Charge transfer with four strictly correlated electrons on 11 sites of a triangular lattice

A finite lattice model has four electrons, at most two per site. Along two unit vectors at 60°, the sites are A (1,0), B (0,1), C (0,2), D (4,0), E (5,0), F (6,0), G (4,1), H (5,1), J (4,2), K (5,2), L (3,3):

   A     D E F
  B       G H
   C       J K
          L

The Coulomb pair energy 60/r is rounded to w = 60, 35, 30, 23, 20, 17, 17, 15, 14, 13, 12, 11, 11 at squared distances r² = 1, 3, 4, 7, 9, 12, 13, 16, 19, 21, 25, 28, 31. A pair on one site has w = 120. For 0 ≤ x ≤ 0.7 the mean occupations are ρ = A 0.2, B 0.8 − x, C 0.5, D 0.4, E 0.3, F x, G 0.2, H 0.7 − x, J 0.4, K 0.4, L 0.1 + x. A plan is a mixture of configurations (lists of occupied sites) with these means, and V(x) is the least mean repulsion of any plan.

The pair energies are
    A   B   C   D   E   F   G   H   J   K   L
A 120  60  35  20  15  12  17  13  14  11  14
B     120  60  17  13  11  15  12  13  11  14
C         120  17  14  11  17  13  15  12  17
D             120  60  30  60  35  30  23  23
E                 120  60  60  60  35  30  23
F                     120  35  60  30  35  20
G                         120  60  60  35  35
H                             120  60  60  30
J                                 120  60  60
K                                     120  35
L                                         120

Lower bounds. For a potential u on the sites, let c be the least of repulsion minus summed u over the 880 configurations. Averaging over a plan gives V(x) ≥ c + Σ u_i ρ_i(x), a line of slope u_F + u_L − u_B − u_H. Each u below is optimal at the stated x, and a configuration that attains c is in brackets.
1. At x = 0, u = (0, 23, 25, 19, 39, 17, 49, 63, 45, 36, 9) has c = 117 − 100 = 17 (ACEK) and Σuρ = 137.4 − 60x, so V ≥ 154.4 − 60x.
2. At x = 0.7, u = (2, 0, 5, 45, 55, 50, 74, 79, 92, 65, 65) has c = 128 − 187 = −59 (AEKL) and Σuρ = 176.8 + 36x, so V ≥ 117.8 + 36x.
3. Lines 1 and 2 cross at x ≈ 0.38, where u = (2, 0, 4, 22, 38, 23, 57, 60, 62, 39, 27) has c = 128 − 106 = 22 (ACEJ) and Σuρ = 119.1 − 10x, so V ≥ 141.1 − 10x.
4. Lines 1 and 3 cross at x ≈ 0.27, where u = (0, 22, 25, 20, 33, 18, 43, 55, 48, 37, 12) has c = 128 − 106 = 22 (ACEJ) and Σuρ = 130.3 − 47x, so V ≥ 152.3 − 47x.
5. Lines 2 and 3 cross at x ≈ 0.51, where u = (2, 0, 4, 35, 52, 51, 70, 87, 88, 65, 54) has c = 128 − 173 = −45 (AEKL) and Σuρ = 173.5 + 18x, so V ≥ 128.5 + 18x.
6. Lines 1 and 4 cross at x ≈ 0.16, where u = (0, 23, 26, 20, 40, 18, 50, 63, 48, 38, 12) has c = 117 − 104 = 13 (ACEK) and Σuρ = 141.1 − 56x, so V ≥ 154.1 − 56x.
7. Lines 3 and 4 cross at x ≈ 0.30, where u = (2, 0, 3, 22, 37, 22, 56, 59, 61, 39, 25) has c = 128 − 103 = 25 (ACEJ) and Σuρ = 116.8 − 12x, so V ≥ 141.8 − 12x.
8. Lines 3 and 5 cross at x = 0.45, where u = (2, 0, 4, 21, 37, 36, 56, 72, 74, 51, 40) has c = 150 − 152 = −2 (ACHJ) and Σuρ = 137.5 + 4x, so V ≥ 135.5 + 4x.
9. Lines 2 and 5 cross at x ≈ 0.59, where u = (2, 0, 5, 35, 52, 51, 70, 86, 88, 65, 55) has c = 128 − 174 = −46 (AEKL) and Σuρ = 173.4 + 20x, so V ≥ 127.4 + 20x.
10. Lines 1 and 6 cross at x ≈ 0.08, where u = (0, 23, 26, 20, 40, 18, 50, 63, 46, 36, 10) has c = 117 − 102 = 15 (ACEK) and Σuρ = 139.3 − 58x, so V ≥ 154.3 − 58x.

Upper bounds. At both ends, and wherever the highest line changes, a plan attains it:
x = 0: 0.2 ACEK + 0.2 BCHJ + 0.2 BDHJ + 0.1 BCGH + 0.1 BDHK + 0.1 BDHL + 0.1 BEGK costs 0.2·117 + 0.2·173 + 0.2·167 + 0.1·177 + 0.1·158 + 0.1·131 + 0.1·164 = 154.4.
Lines 1 and 10, x = 0.1/2 = 0.05: 0.2 ACEK + 0.2 BCHJ + 0.2 BDHJ + 0.15 BDHL + 0.1 BEGK + 0.05 BCGH + 0.05 BFGK + 0.05 CDHK costs 0.2·117 + 0.2·173 + 0.2·167 + 0.15·131 + 0.1·164 + 0.05·177 + 0.05·142 + 0.05·160 = 151.4.
Lines 10 and 6, x = 0.2/2 = 0.1: 0.2 ACEK + 0.2 BCHJ + 0.2 BDHL + 0.1 BDHJ + 0.1 BEGK + 0.1 BFGK + 0.1 CDHJ costs 0.2·117 + 0.2·173 + 0.2·131 + 0.1·167 + 0.1·164 + 0.1·142 + 0.1·170 = 148.5.
Lines 6 and 4, x = 1.8/9 = 0.2: 0.2 BDHL + 0.2 BFGK + 0.2 CDHJ + 0.1 ACEK + 0.1 ACHJ + 0.1 BCEJ + 0.1 BEKL costs 0.2·131 + 0.2·142 + 0.2·170 + 0.1·117 + 0.1·150 + 0.1·150 + 0.1·126 = 142.9.
Lines 4 and 7, x = 10.5/35 = 0.3: 0.2 BDHL + 0.2 BEKL + 0.1 ACEJ + 0.1 ACHJ + 0.1 BFGK + 0.1 CDFJ + 0.1 CDHJ + 0.1 CFGK costs 0.2·131 + 0.2·126 + 0.1·128 + 0.1·150 + 0.1·142 + 0.1·133 + 0.1·170 + 0.1·145 = 138.2.
Lines 7 and 3, x = 0.7/2 = 0.35: 0.2 BDHL + 0.2 BEKL + 0.15 CDFJ + 0.15 CFGK + 0.1 ACHJ + 0.05 ACEJ + 0.05 AEKL + 0.05 BFGJ + 0.05 CDHJ costs 0.2·131 + 0.2·126 + 0.15·133 + 0.15·145 + 0.1·150 + 0.05·128 + 0.05·128 + 0.05·164 + 0.05·170 = 137.6.
Lines 3 and 8, x = 5.6/14 = 0.4: 0.2 BDHL + 0.2 BEKL + 0.2 CDFJ + 0.1 ACHJ + 0.1 AEKL + 0.1 CFGJ + 0.1 CFGK costs 0.2·131 + 0.2·126 + 0.2·133 + 0.1·150 + 0.1·128 + 0.1·168 + 0.1·145 = 137.1.
Lines 8 and 5, x = 7/14 = 0.5: 0.2 AEKL + 0.2 CDFJ + 0.1 BDHL + 0.1 BEKL + 0.1 BFGL + 0.1 CDHL + 0.1 CFGJ + 0.1 CFJK costs 0.2·128 + 0.2·133 + 0.1·131 + 0.1·126 + 0.1·130 + 0.1·135 + 0.1·168 + 0.1·163 = 137.5.
Lines 5 and 9, x = 1.1/2 = 0.55: 0.25 CDFJ + 0.15 AEKL + 0.15 BEKL + 0.15 CDHL + 0.1 BFGL + 0.05 AFJL + 0.05 CFGJ + 0.05 CFJK + 0.05 FGKL costs 0.25·133 + 0.15·128 + 0.15·126 + 0.15·135 + 0.1·130 + 0.05·150 + 0.05·168 + 0.05·163 + 0.05·195 = 138.4.
Lines 9 and 2, x = 9.6/16 = 0.6: 0.3 CDFJ + 0.2 AEKL + 0.1 BEKL + 0.1 BFGL + 0.1 CDHL + 0.1 CFJL + 0.1 FGKL costs 0.3·133 + 0.2·128 + 0.1·126 + 0.1·130 + 0.1·135 + 0.1·153 + 0.1·195 = 139.4.
x = 0.7: 0.2 AEKL + 0.2 CDFJ + 0.1 BFGL + 0.1 CEKL + 0.1 CFGL + 0.1 CFJL + 0.1 DFJL + 0.1 DFKL costs 0.2·128 + 0.2·133 + 0.1·130 + 0.1·131 + 0.1·135 + 0.1·153 + 0.1·193 + 0.1·166 = 143.
Mixing neighbouring plans attains it in between, so V is exact throughout. Its greatest sag below its end-to-end chord is 11.31, and relative to that the largest gap was 51% with 2 lines, 14% with 3 or 4, 6.2% with 5 to 7, 0.79% with 8 and 0.44% with 9.

At a kink two potentials are optimal, so their difference stops a combination of counts n from fluctuating:
x | slope | in every optimal plan
0.05 | −60 → −58 | n(ABHK) = 2
0.1 | −58 → −56 | n(JKL) = 1
0.2 | −56 → −47 | 8n(H) + 7n(EG) + n(BCK) = 9, and also n(EGH) = 1
0.3 | −47 → −12 | 11n(GJL) + 2n(EFH) − 24n(BC) = −11, and also n(BC) = 1
0.35 | −12 → −10 | n(L) − n(ABDK) = −1
0.4 | −10 → 4 | 14n(FL) + 13n(HJK) + n(ABC) = 28, and also n(ABCFL) = 2
0.5 | 4 → 18 | n(EFH) − 14n(ABC) = −13
0.55 | 18 → 20 | n(CL) − n(H) = 1
0.6 | 20 → 36 | 10n(DL) + 4n(GJ) + 3n(E) − n(F) − 7n(H) = 13, and also n(DEFL) = 2
For any bias b between −47 and −12, V(x) − bx is least at x = 0.3.